Projector identities for a valence-bond solid on an open chain of five sites

H is a sum over bonds i–j of polynomials in x = Sᵢ·Sⱼ (ħ = 1). Enclose its lowest eigenvalue E₀ for
  (a) spins 3/2, 5/2, 2, 5/2, 3/2, with 4x on 1–2, 4–5; 2x³ + 31x² + 154x on 2–3, 3–4
  (b) spins 1, 3/2, 1, 3/2, 1, with 2x on 1–2, 4–5; 2x² + 8x on 2–3, 3–4
  (c) spins 1, 2, 2, 2, 1, with x on 1–2, 4–5; x³ + 14x² + 63x on 2–3, 3–4
  (d) spins 3/2, 2, 1, 2, 3/2, with 2x on 1–2, 4–5; x² + 3x on 2–3, 3–4

Bounds are rounded outwards (lower ones down, upper ones up). Percentages come from the rounded numbers as printed.

(a) On a bond of total spin S, x = [S(S+1) − sᵢ(sᵢ+1) − sⱼ(sⱼ+1)]/2, which gives each term's whole spectrum:
bonds | S | x | term
1–2, 4–5 | 1, 2, 3, 4 | −21/4, −13/4, −1/4, 15/4 | −21, −13, −1, 15
2–3, 3–4 | 1/2, 3/2, 5/2, 7/2, 9/2 | −7, −11/2, −3, 1/2, 5 | −245, −242, −237, 85, 1795
The least values give E₀ ≥ 2·(−21) + 2·(−245) = −532.

Following Affleck, Kennedy, Lieb and Tasaki, split each spin s into 2s spins ½, put m singlets on each bond, and symmetrize each site. A bond then has S ≤ sᵢ + sⱼ − m. Expanding this state in coherent states shows that its ⟨x⟩ is (sᵢ + 1)(sⱼ + 1) times the mean of Ωᵢ·Ωⱼ for unit vectors with the weight Π(1 − Ωᵢ·Ωⱼ)ᵐ. On a bond in no loop, that mean is −m/(m + 2). In the valence-bond state,
  1–2, 4–5: m = 3 and S ≤ 1, so x = −21/4 and the term is −21
  2–3, 3–4: m = 2 and S ≤ 5/2, so (x + 7)(2x + 11)(x + 3) = 2x³ + 31x² + 152x + 231 vanishes and the term is −231 + 2x, with ⟨x⟩ = 3·(7/2)·(−1/2) = −21/4
This gives ⟨H⟩ = 2·(−21) + 2·(−483/2) = −525.

Hence −532 ≤ E₀ ≤ −525, a gap of 15% of the combined range of the leftover multiples of x (48). Numerically (uncertified) E₀ ≈ −525.8809, so the lower bound has 87% of the slack.

(b) The spectra are
bonds | S | x | term
1–2, 4–5 | 1/2, 3/2, 5/2 | −5/2, −1, 3/2 | −5, −2, 3
2–3, 3–4 | 1/2, 3/2, 5/2 | −5/2, −1, 3/2 | −15/2, −6, 33/2
The least values give E₀ ≥ 2·(−5) + 2·(−15/2) = −25.

In the valence-bond state,
  1–2, 4–5: m = 2 and S ≤ 1/2, so x = −5/2 and the term is −5
  2–3, 3–4: m = 1 and S ≤ 3/2, so (2x + 5)(x + 1) = 2x² + 7x + 5 vanishes and the term is −5 + x, with ⟨x⟩ = 2·(5/2)·(−1/3) = −5/3
This gives ⟨H⟩ = 2·(−5) + 2·(−20/3) = −70/3 ≤ −23.3333.

Hence −25 ≤ E₀ ≤ −23.3333, a gap of 21% of the combined range of the leftover multiples of x (8). Numerically E₀ ≈ −23.4465, so the lower bound has 93% of the slack.

(c) The spectra are
bonds | S | x | term
1–2, 4–5 | 1, 2, 3 | −3, −1, 2 | −3, −1, 2
2–3, 3–4 | 0, 1, 2, 3, 4 | −6, −5, −3, 0, 4 | −90, −90, −90, 0, 540
The least values give E₀ ≥ 2·(−3) + 2·(−90) = −186.

In the valence-bond state,
  1–2, 4–5: m = 2 and S ≤ 1, so x = −3 and the term is −3
  2–3, 3–4: m = 2 and S ≤ 2, so (x + 6)(x + 5)(x + 3) = x³ + 14x² + 63x + 90 vanishes and the term is −90
This gives ⟨H⟩ = 2·(−3) + 2·(−90) = −186. The bounds meet, so E₀ = −186.

(d) The spectra are
bonds | S | x | term
1–2, 4–5 | 1/2, 3/2, 5/2, 7/2 | −9/2, −3, −1/2, 3 | −9, −6, −1, 6
2–3, 3–4 | 1, 2, 3 | −3, −1, 2 | 0, −2, 10
The least values give E₀ ≥ 2·(−9) + 2·(−2) = −22.

In the valence-bond state,
  1–2, 4–5: m = 3 and S ≤ 1/2, so x = −9/2 and the term is −9
  2–3, 3–4: m = 1 and S ≤ 2, so (x + 3)(x + 1) = x² + 4x + 3 vanishes and the term is −3 − x, with ⟨x⟩ = 2·3·(−1/3) = −2
This gives ⟨H⟩ = 2·(−9) + 2·(−1) = −20.

Hence −22 ≤ E₀ ≤ −20, a gap of 20% of the combined range of the leftover multiples of x (10). Numerically E₀ ≈ −20.3092, so the lower bound has 85% of the slack.